Zero-point isotope shift between ¹⁰B³²S⁺ and ¹¹B³²S⁺

The ³Π state of ¹⁰B³²S⁺, not rotating and with electron spin ignored, is modelled in cm⁻¹ on the whole line by

H = −9.74983 d²/dx² + V, V = 25380y² + 3100y³ − 1400y⁴ − 2600y⁵, y = 1 − e⁻ˣ < 1.

Here x = 2.1(r − 1.716) for a bond length r in Å, and the reduced mass 7.62497 u gives the kinetic coefficient K = 9.74983. V was fitted to CCSD(T)/def2-TZVPP energies from 1.49 to 2.10 Å (rms error 5 cm⁻¹ about its unrounded minimum) and made to keep a single well outside that range; the rounded numbers define H.

For ¹¹B³²S⁺ (reduced mass 8.18937 u) V is the same and K = 9.07788. With E(K) the lowest eigenvalue, bound Δ = E(9.74983) − E(9.07788), and the rms spread of r in ¹⁰B³²S⁺. All claims are about this model, not about experiment.

Bounds, including derived ones and any figure marked "at least", are rounded outwards (lower ones down, upper ones up). Percentages of Δ come from the printed bounds, and ⟨V⟩ is the printed upper bound less the kinetic energy.

Sturm's theorem gives V ≥ 23428(y + 0.00176)² − 0.92, a Morse curve, so at each K used below

E(K) ≥ 1.00176√(23428K) − K/4 − 0.92.

This is 475.4 for ¹⁰B³²S⁺ and 458.7 for ¹¹B³²S⁺. The state exp(−px − be⁻ˣ) has kinetic energy Kp/2. For ¹⁰B³²S⁺, p = 50.49 and b = 50.9 give 246.1345 and ⟨V⟩ ≈ 248.7045, so E ≤ 494.8390, with energy variance 50.62. For ¹¹B³²S⁺, p = 52.39 and b = 52.8 give 237.7951 and ⟨V⟩ ≈ 239.7753, so E ≤ 477.5704, with energy variance 46.71. From V ≥ 23600(y + 0.005)² − 8, the next levels are at least 1416.3 and 1367. Temple's inequality subtracts 50.62/921.46 and 46.71/889.43, leaving the lower bounds 494.7840 and 477.5178.

Subtracting gives −3 ≤ Δ ≤ 37 with the Morse bound, which does not even fix the sign. But H is linear in K, so E(K) is concave, and the slope Δ/0.67195 lies between those of chords reaching a distance h further out on either side, to fictitious masses. Errors in E are then multiplied by 0.67195/h, while curvature costs more as h grows. With h = 5, the Morse formula gives E(14.74983) ≥ 584.2 and E(4.07788) ≥ 307.6, so

(584.2 − 494.839)/5 ≤ Δ/0.67195 ≤ (477.5704 − 307.6)/5, or 12 ≤ Δ ≤ 23.

The table repeats this with three grades of bound on E, each also calculated at the fictitious masses. The last multiplies the trial state by a sextic in y (6 ms per mass), which gives [494.8226501, 494.8226508] and [477.5549134, 477.5549140] for the two real ones.

Δ from | Morse | Temple | Temple, 7 functions
subtraction | [−3, 37] | [17.21, 17.33] | [17.2677361, 17.2677374]
h = 5 | [12, 23] | [15.1, 21.1] | [15.1, 21.1]
h = 1 | [2, 31] | [16.5, 18.2] | [16.5, 18.2]
h = 0.4 | [−17, 49] | [16.6, 17.9] | [16.78, 17.79]
h = 0.09 | [−130, 158] | [16.5, 18.1] | [16.92, 17.63]
h = 0.02 | [−637, 651] | [15.1, 19.4] | [16.95, 17.60]

With the Morse bound, chords at h = 5 narrow the width from 232% of Δ to 64%. With Temple's, subtraction (0.69% of Δ) beats the best chords (7.5%, at h = 0.4). With 7 functions, subtraction (7.5×10⁻⁶% of Δ) beats the best chords (3.8%, at h = 0.02). The table's best ends give 17.2677361 ≤ Δ ≤ 17.2677374 cm⁻¹. The harmonic rule √25380·(√9.74983 − √9.07788) = 17.4477 is too high by at least 0.17; less the Morse term 0.67195/4 it is 17.2797, too high by at least 0.011.

The slope dE/dK is ⟨−d²/dx²⟩. Chords to K = 9.74983 ± 0.01, with 11 functions, put it between 25.236 and 25.2492, so Heisenberg's inequality gives Var x ≥ 1/(4·25.2492). In the other direction, the sum rule Σₙ(Eₙ − E₀)|x₀ₙ|² = 9.74983 gives Var x ≤ 9.74983/(E₁ − E₀). From V ≥ 23700(y + 0.007)² − 16, E₂ ≥ 2343, and Lehmann's method with 10 functions proves E₁ − E₀ ≥ 976.759. Dividing by the scale 2.1 Å⁻¹, the rms spread of r in ¹⁰B³²S⁺ lies in [4.738, 4.758] pm. A grid solution has 4.748 pm, with 0.79% of the sum rule beyond n = 1 (both uncertified). The harmonic value 4.7140 pm is too low by at least 0.023 pm.

Gaps and ratios use the printed bounds unless stated. Intermediate decimals and uncertified values are each rounded from full precision.